Bounds along a uniform stretch of NHe⁷⁺

Two electrons move in the continuum around fixed nuclei: N and He are a distance R apart. In atomic units Ĥ = h₁ + h₂ + 1/r₁₂ + 14/R, with h = −∇²/2 − 7/r_N − 2/r_He, and the last term of Ĥ is the Coulomb energy among the centres. The point group is C∞v, of whose rotations about the z axis only multiples of 45° are used to sort the states. Enclose the lowest singlet and triplet at R = 0.4, 0.6 and 1.5, and the two-electron levels between those sizes.

Bounds are rounded outwards (lower ones down, upper ones up), with a²L rounded down and the tangents' coefficients up. Gaps come from the printed numbers.

Certified lower bounds on the lowest few levels of h are:

R | 1σ | 2σ | 1π | 3σ
0.4 | −29.577 | −11.439 | −9.254 | −8.463
0.6 | −27.869 | −11.075 | −8.721 | −8.019
1.5 | −25.839 | −8.096 | −7.406 | −7.152

The electrons' repulsion is positive, so filling those levels gives a lower bound, called bare. Bazley's bound restores part of the repulsion, by the Cauchy–Schwarz inequality 1/r₁₂ ≥ (Q r₁₂ Q)⁻¹ on a set Q of orbital pairs. Correlated Gaussians give the upper bound. If that lies below Bazley's bound ρ on the next level of the same symmetry (or a later one, if several are treated together), their residual, weighted by the inverse kinetic energy, gives a third lower bound (Temple and Lehmann). The lowest singlet has no node and so is totally symmetric, while for other spins the lower bounds are taken over every symmetry and Gaussians are tried in the likeliest. The leading configurations' weights are uncertified. These first tables omit the Coulomb energy among the centres, and give in brackets the gap to the upper bound as a share of the trial function's mean electron repulsion W.

R | lowest singlet found | W | bare | Bazley | ρ | best enclosure
0.4 | ¹Σ⁺ (1σ)² over 99% | 4.079 | −59.154 | −55.203 (6.9%) | −38.83 | [−54.9221319, −54.9220743] (0.0014%)
0.6 | ¹Σ⁺ (1σ)² over 99% | 4.049 | −55.738 | −51.821 (7.3%) | −37.08 | [−51.5271431, −51.5271075] (0.00088%)
1.5 | ¹Σ⁺ (1σ)² over 99% | 4.063 | −51.678 | −47.754 (7.5%) | −32.6 | [−47.4500930, −47.4500424] (0.0012%)

R | lowest triplet found | W | bare | Bazley | ρ | best enclosure
0.4 | ³Σ⁺ 1σ 2σ 99% | 1.786 | −41.016 | −39.201 (1.3%) | −36.62 | [−39.178822, −39.178072] (0.042%)
0.6 | ³Σ⁺ 1σ 2σ over 99% | 1.582 | −38.944 | −37.335 (1.1%) | −34.49 | [−37.317606, −37.317168] (0.028%)
1.5 | ³Σ⁺ 1σ 2σ 96% | 1.139 | −33.935 | −32.709 (1.2%) | −31.62 | [−32.69650, −32.69545] (0.092%)

R | triplet − singlet with Bazley's bounds | with the best
0.4 | [15.7210743, 16.024928] | [15.7432523, 15.7440599]
0.6 | [14.1921075, 14.503832] | [14.2095015, 14.2099751]
1.5 | [14.7410424, 15.05855] | [14.7535424, 14.7546430]

Scaling lengths by R turns R²Ĥ into a kinetic energy plus R times a fixed potential, so for the total energy R²E is concave. At each size a, adding the centres' unrounded energy gives totals L ≤ E ≤ U. Chords of a²L bound R²E from below, and the trial function, of kinetic energy T, gives the tangent a²T + a(U − T)R from above. U is raised by 0.0001, which covers the rounding of T for R ≥ a/2.

a | singlet [L, U] | T | a²L | tangent | halfway to the next size
0.4 | [−19.9222, −19.9219] | 45.1236 | −3.1876 | 7.2198 − 26.0182R | E(0.5) ∈ [−26.7, −23.1]
0.6 | [−28.1939, −28.1936] | 44.6166 | −10.1499 | 16.0620 − 43.6861R | E(1.05) ∈ [−44, −27]
1.5 | [−38.1168, −38.1166] | 44.7754 | −85.7628 | 100.7447 − 124.3380R | —

a | triplet [L, U] | T | a²L | tangent | halfway to the next size
0.4 | [−4.1789, −4.1779] | 34.7686 | −0.6687 | 5.5630 − 15.5786R | E(0.5) ∈ [−11.5, −8.9]
0.6 | [−13.9843, −13.9837] | 32.4481 | −5.0344 | 11.6814 − 27.8590R | E(1.05) ∈ [−27, −16]
1.5 | [−23.3632, −23.3620] | 28.3052 | −52.5672 | 63.6867 − 77.5008R | —